The curvature of the energy in N for the spin-1/2 XXZ model on a wheel with six spokes

The bonds ⟨ij⟩ are 1–2, 1–6, 1–7, 2–3, 2–7, 3–4, 3–7, 4–5, 4–7, 5–6, 5–7, 6–7. H = Σ J [Δ SᵢᶻSⱼᶻ − SᵢˣSⱼˣ − SᵢʸSⱼʸ], in the sector whose total Sᶻ is N below its maximum. With E(N) the lowest eigenvalue, is G = E(N + 1) + E(N − 1) − 2E(N) positive?
  (a) N = 3; J = 4; Δ = 1
  (b) N = 3; J = 4; Δ = 2

Bounds are rounded outwards (lower ones down, upper ones up). Percentages come from the rounded numbers as printed.

(a) Take N = 2. No off-diagonal element is positive, so by Perron–Frobenius some ground state is nonnegative and has every symmetry. Up to the site permutations (1 2 3 4 5 6) and (1 3)(4 6), the amplitudes (with their weights) are ψ₁ on ↓↓↑↑↑↑↑ (6), ψ₂ on ↓↑↓↑↑↑↑ (6), ψ₃ on ↓↑↑↓↑↑↑ (3), ψ₄ on ↓↑↑↑↑↑↓ (6). The weight w counts the configurations that share an amplitude. H is symmetric for the squared norm Σ wψ², and ⟨H⟩ = Σ wψ(Hψ)/Σ wψ². On the amplitudes, H acts as
  (Hψ)₁ = 4ψ₁ − 4ψ₂ − 4ψ₄
  (Hψ)₂ = −4ψ₁ − 4ψ₃ − 4ψ₄
  (Hψ)₃ = −8ψ₂ − 4ψ₄
  (Hψ)₄ = −4ψ₁ − 4ψ₂ − 2ψ₃ − 6ψ₄
For any positive ψ, the lowest level is a weighted average of the entry-by-entry ratios Hψ/ψ, as the overlap of ψ with that nonnegative ground state shows. So the least ratio is a lower bound (Barta), while ⟨H⟩ is an upper bound. ψ = (17, 29, 32, 40) gives Hψ = (−208, −356, −392, −488), with ratios of about −12.24, −12.28, −12.25, −12.2. The least gives E(2) ≥ −356/29 ≥ −12.2759, and ⟨H⟩ = (−21216 − 61944 − 37632 − 117120)/(1734 + 5046 + 3072 + 9600) ≤ −12.2307.

Take N = 3. The amplitudes (with their weights) are ψ₁ on ↓↓↓↑↑↑↑ (6), ψ₂ on ↓↓↑↓↑↑↑ (12), ψ₃ on ↓↓↑↑↑↑↓ (6), ψ₄ on ↓↑↓↑↓↑↑ (2), ψ₅ on ↓↑↓↑↑↑↓ (6), ψ₆ on ↓↑↑↓↑↑↓ (3). Now
  (Hψ)₁ = 2ψ₁ − 4ψ₂ − 4ψ₃ − 2ψ₅
  (Hψ)₂ = −2ψ₁ − 6ψ₂ − 2ψ₃ − 2ψ₄ − 2ψ₅ − 2ψ₆
  (Hψ)₃ = −4ψ₁ − 4ψ₂ − 4ψ₅
  (Hψ)₄ = −12ψ₂ − 6ψ₄ − 6ψ₅
  (Hψ)₅ = −2ψ₁ − 4ψ₂ − 4ψ₃ − 2ψ₄ − 4ψ₅ − 4ψ₆
  (Hψ)₆ = −8ψ₂ − 8ψ₅ − 4ψ₆
ψ = (9, 18, 12, 32, 23, 25) gives Hψ = (−148, −310, −200, −546, −394, −428), with ratios of about −16.44, −17.22, −16.67, −17.06, −17.13, −17.12. The least gives E(3) ≥ −155/9 ≥ −17.2223, and ⟨H⟩ = (−7992 − 66960 − 14400 − 34944 − 54372 − 32100)/(486 + 3888 + 864 + 2048 + 3174 + 1875) ≤ −17.0869.

Take N = 4. The amplitudes (with their weights) are ψ₁ on ↓↓↓↓↑↑↑ (6), ψ₂ on ↓↓↓↑↓↑↑ (6), ψ₃ on ↓↓↓↑↑↑↓ (6), ψ₄ on ↓↓↑↓↓↑↑ (3), ψ₅ on ↓↓↑↓↑↑↓ (12), ψ₆ on ↓↑↓↑↓↑↓ (2). Now
  (Hψ)₁ = −4ψ₂ − 4ψ₃ − 4ψ₅
  (Hψ)₂ = −4ψ₁ − 4ψ₂ − 2ψ₃ − 4ψ₄ − 4ψ₅ − 2ψ₆
  (Hψ)₃ = −4ψ₁ − 2ψ₂ + 2ψ₃ − 4ψ₅
  (Hψ)₄ = −8ψ₂ − 4ψ₄ − 8ψ₅
  (Hψ)₅ = −2ψ₁ − 2ψ₂ − 2ψ₃ − 2ψ₄ − 6ψ₅ − 2ψ₆
  (Hψ)₆ = −6ψ₂ − 12ψ₅ − 6ψ₆
ψ = (12, 23, 9, 25, 18, 32) gives Hψ = (−200, −394, −148, −428, −310, −546), with ratios of about −16.67, −17.13, −16.44, −17.12, −17.22, −17.06. The least gives E(4) ≥ −155/9 ≥ −17.2223, and ⟨H⟩ = (−14400 − 54372 − 7992 − 32100 − 66960 − 34944)/(864 + 3174 + 486 + 1875 + 3888 + 2048) ≤ −17.0869.

Hence G ≥ −17.2223 − 12.2759 − 2·(−17.0869) = 4.6756 and G ≤ −17.0869 − 12.2307 − 2·(−17.2223) = 5.127, a range of 9.3% of the uncertified numerical value 4.858. So G > 0, and at any chemical potential μ strictly between −4.811 and −0.1354, E − μN is lower at N = 3 than at 2 or 4.

(b) Take N = 2. Up to the site permutations (1 2 3 4 5 6) and (1 3)(4 6), the amplitudes (with their weights) are ψ₁ on ↓↓↑↑↑↑↑ (6), ψ₂ on ↓↑↓↑↑↑↑ (6), ψ₃ on ↓↑↑↓↑↑↑ (3), ψ₄ on ↓↑↑↑↑↑↓ (6). Now
  (Hψ)₁ = 8ψ₁ − 4ψ₂ − 4ψ₄
  (Hψ)₂ = −4ψ₁ − 4ψ₃ − 4ψ₄
  (Hψ)₃ = −8ψ₂ − 4ψ₄
  (Hψ)₄ = −4ψ₁ − 4ψ₂ − 2ψ₃ − 8ψ₄
ψ = (4, 8, 9, 13) gives Hψ = (−52, −104, −116, −170), with ratios of about −13, −13, −12.89, −13.08. The least gives E(2) ≥ −170/13 ≥ −13.0770, and ⟨H⟩ = (−1248 − 4992 − 3132 − 13260)/(96 + 384 + 243 + 1014) = −7544/579 ≤ −13.0293.

Take N = 3. The amplitudes (with their weights) are ψ₁ on ↓↓↓↑↑↑↑ (6), ψ₂ on ↓↓↑↓↑↑↑ (12), ψ₃ on ↓↓↑↑↑↑↓ (6), ψ₄ on ↓↑↓↑↓↑↑ (2), ψ₅ on ↓↑↓↑↑↑↓ (6), ψ₆ on ↓↑↑↓↑↑↓ (3). Now
  (Hψ)₁ = 4ψ₁ − 4ψ₂ − 4ψ₃ − 2ψ₅
  (Hψ)₂ = −2ψ₁ − 8ψ₂ − 2ψ₃ − 2ψ₄ − 2ψ₅ − 2ψ₆
  (Hψ)₃ = −4ψ₁ − 4ψ₂ − 4ψ₅
  (Hψ)₄ = −12ψ₂ − 12ψ₄ − 6ψ₅
  (Hψ)₅ = −2ψ₁ − 4ψ₂ − 4ψ₃ − 2ψ₄ − 8ψ₅ − 4ψ₆
  (Hψ)₆ = −8ψ₂ − 8ψ₅ − 8ψ₆
ψ = (6, 16, 9, 38, 23, 25) gives Hψ = (−122, −330, −180, −786, −472, −512), with ratios of about −20.33, −20.625, −20, −20.68, −20.52, −20.48. The least gives E(3) ≥ −393/19 ≥ −20.6843, and ⟨H⟩ = (−4392 − 63360 − 9720 − 59736 − 65136 − 38400)/(216 + 3072 + 486 + 2888 + 3174 + 1875) ≤ −20.5570.

Take N = 4. The amplitudes (with their weights) are ψ₁ on ↓↓↓↓↑↑↑ (6), ψ₂ on ↓↓↓↑↓↑↑ (6), ψ₃ on ↓↓↓↑↑↑↓ (6), ψ₄ on ↓↓↑↓↓↑↑ (3), ψ₅ on ↓↓↑↓↑↑↓ (12), ψ₆ on ↓↑↓↑↓↑↓ (2). Now
  (Hψ)₁ = −4ψ₂ − 4ψ₃ − 4ψ₅
  (Hψ)₂ = −4ψ₁ − 8ψ₂ − 2ψ₃ − 4ψ₄ − 4ψ₅ − 2ψ₆
  (Hψ)₃ = −4ψ₁ − 2ψ₂ + 4ψ₃ − 4ψ₅
  (Hψ)₄ = −8ψ₂ − 8ψ₄ − 8ψ₅
  (Hψ)₅ = −2ψ₁ − 2ψ₂ − 2ψ₃ − 2ψ₄ − 8ψ₅ − 2ψ₆
  (Hψ)₆ = −6ψ₂ − 12ψ₅ − 12ψ₆
ψ = (9, 23, 6, 25, 16, 38) gives Hψ = (−180, −472, −122, −512, −330, −786), with ratios of about −20, −20.52, −20.33, −20.48, −20.625, −20.68. The least gives E(4) ≥ −393/19 ≥ −20.6843, and ⟨H⟩ = (−9720 − 65136 − 4392 − 38400 − 63360 − 59736)/(486 + 3174 + 216 + 1875 + 3072 + 2888) ≤ −20.5570.

Hence G ≥ −20.6843 − 13.077 − 2·(−20.557) = 7.3527 and G ≤ −20.557 − 13.0293 − 2·(−20.6843) = 7.7823, a range of 5.7% of the numerical value 7.529. So G > 0, and at any chemical potential μ strictly between −7.48 and −0.1273, E − μN is lower at N = 3 than at 2 or 4.